16 strictly correlated electrons in a three-dimensional harmonic dot

In continuous three-dimensional space, 16 electrons have the angle-averaged density ρ of oscillator orbitals of unit length, with four internal states. By radial nodes and angular momentum, the occupations are 4 in (0, 0) and 12 in (0, 1). Pairs at distance d repel with w = 1/d. V is the least mean repulsion of any plan, a joint distribution of the 16 positions with density ρ.

Bounds on V and on integrals are rounded outwards (lower ones down, upper ones up), and percentages come from the printed numbers unless stated otherwise. The tangent's constant term is rounded down.

For a closed-form bound, project each position stereographically to a unit vector X in four dimensions, with r = 1.3 on the equator. Then 1/d = cc′/|X − X′| for c² = 2.6/(1.69 + r²). By its tangent in |X − X′|² near 1.45², 1/|X − X′| is at least 0.7064 + 0.328 X·X′. The pair sums are squares of Σc and ΣcX less self-terms, and a mean square is at least the squared mean. With ∫ρc ≥ 13.68, ∫ρc² ≤ 12.10 and |∫ρcX| ≥ 0.61, this gives V ≥ ½[0.7064(13.68² − 12.10) + 0.328(0.61² − 12.10)] ≥ 59.9.

Upper bounds. The mean number N(r) within r is 1, 2, … at r = 0.659, 0.825, 0.946, 1.05, 1.14, 1.22, 1.30, 1.38, 1.47, 1.55, 1.64, 1.74, 1.86, 2.01, 2.23. Cut ρ into 1600 thin shells of equal weight, deal them into 100 equally likely configurations, optimize each one's angles and rotate it at random. Placing electrons at N(r) = t, 1 + t, 2 + t, … for 0 < t < 1 gives V ≤ 64.944, the zigzag t, 2 − t, 2 + t, 4 − t, 4 + t, … gives 64.893, and annealing the deal gives 64.872 (6 s).

Lower bounds. Suppose w ≥ g = u(r) + u(r′) + Σ_{l≤L} K_l(r, r′) P_l(cos θ) at all radii and mutual angles θ, where each kernel K_l is positive semidefinite. Summed over all pairs and self-pairs, its term is a sum of squared multipole moments, which average at least those of ρ (zero for l > 0). So V ≥ 15∫ρu + ½∬ρρK₀ − ½Σ∫ρK_l(r, r). A semidefinite program finds g in 20 radial splines, and interval arithmetic checks it everywhere, lowering it slightly where needed. Gaps to the best plan are relative to its repulsion:
L | unknowns | V ≥ | gap | time | g at r = r′ = 1.4
0 | 210 | 45.503 | 30% | 5 s | 0.357
1 | 420 | 60.068 | 7.4% | 11 s | 0.504 + 0.221 cos θ
2 | 630 | 63.202 | 2.6% | 9 s | 0.551 + 0.296 cos θ + 0.102 P₂
3 | 840 | 64.554 | 0.49% | 12 s | 0.583 + 0.358 cos θ + 0.176 P₂ + 0.066 P₃
4 | 1050 | 64.801 | 0.11% | 11 s | 0.597 + 0.384 cos θ + 0.211 P₂ + 0.094 P₃ + 0.026 P₄
6 | 1470 | 64.819 | 0.082% | 16 s | 0.603 + 0.396 cos θ + 0.228 P₂ + 0.109 P₃ + 0.039 P₄ + 0.007 P₅
8 | 1890 | no gain | 0.082% | 23 s | 0.603 + 0.396 cos θ + 0.228 P₂ + 0.109 P₃ + 0.039 P₄ + 0.008 P₅
Terms of g under 0.0005 in size are left out.

So 64.819 ≤ V ≤ 64.872. What follows is uncertified. In the best plan, multipole fluctuations account for 7% of the unrounded gap (l = 1), 7% (l = 2), 6% (l = 3), 5% (l = 4), 8% (l = 5) and 3% (l = 6). The rest is any other l, w − g on the plan's pairs, and discretization.

The bound's derivative approximates the Kantorovich potential v = δV/δρ; a trap −v would balance the repulsion. The last three columns are averages over the best plan, for an electron at r and for the count within r:
r | N(r) | ρ | v − v(2.6) | r² × outward force | distance to nearest neighbour | count's variance
0.39 | 0.19 | 0.80 | 5.86 | 0.21 | 1.1 | 0.2
0.56 | 0.60 | 0.85 | 5.58 | 0.62 | 1.1 | 0.2
0.86 | 2.27 | 0.85 | 4.86 | 2.07 | 1.1 | 0.5
1 | 3.52 | 0.79 | 4.45 | 3.05 | 1.2 | 0.3
1.2 | 5.74 | 0.66 | 3.81 | 4.80 | 1.2 | 0.3
1.3 | 6.95 | 0.58 | 3.48 | 5.65 | 1.2 | 0.9
1.5 | 9.39 | 0.42 | 2.82 | 7.23 | 1.3 | 0.7
1.6 | 10.53 | 0.34 | 2.50 | 8.03 | 1.3 | 0.6
1.8 | 12.49 | 0.21 | 1.89 | 9.41 | 1.3 | 0.9
2 | 13.94 | 0.12 | 1.34 | 10.58 | 1.4 | 0.4
2.4 | 15.46 | 0.028 | 0.396 | 12.11 | 1.6 | 0.3
2.6 | 15.76 | 0.012 | 0 | 12.59 | 1.9 | 0.2

How closely the rounded series for g follow w at r = r′ = 1.4:
θ | w | L = 1 | L = 2 | L = 4 | L = 8
15° | 2.736 | 0.717 | 0.929 | 1.251 | 1.309
30° | 1.380 | 0.695 | 0.871 | 1.093 | 1.123
45° | 0.933 | 0.660 | 0.786 | 0.894 | 0.902
60° | 0.714 | 0.615 | 0.686 | 0.714 | 0.714
75° | 0.587 | 0.561 | 0.587 | 0.583 | 0.585
90° | 0.505 | 0.504 | 0.500 | 0.501 | 0.504
105° | 0.450 | 0.447 | 0.434 | 0.449 | 0.450
120° | 0.412 | 0.394 | 0.390 | 0.412 | 0.412
150° | 0.370 | 0.313 | 0.358 | 0.366 | 0.370
180° | 0.357 | 0.283 | 0.357 | 0.356 | 0.357

Each program's dual is a relaxed pair distribution. In any plan 16 + 2⟨Σ_{i<j} P_l(cos θ)⟩ is a mean square, but these distributions need to keep it nonnegative only for l ≤ L:
l | L = 1 | L = 2 | L = 4 | L = 8 | plan
1 | 0.3 | 0.02 | 0.04 | 0.05 | 0.04
2 | −100 | 1.4 | 0.3 | 0.3 | 0.2
3 | 39 | −94 | 3 | 4 | 5
4 | 97 | 103 | 1.7 | 2.0 | 1.5
5 | −10 | 6 | −17 | 0.4 | 1.1
6 | −45 | 71 | 83 | 60 | 61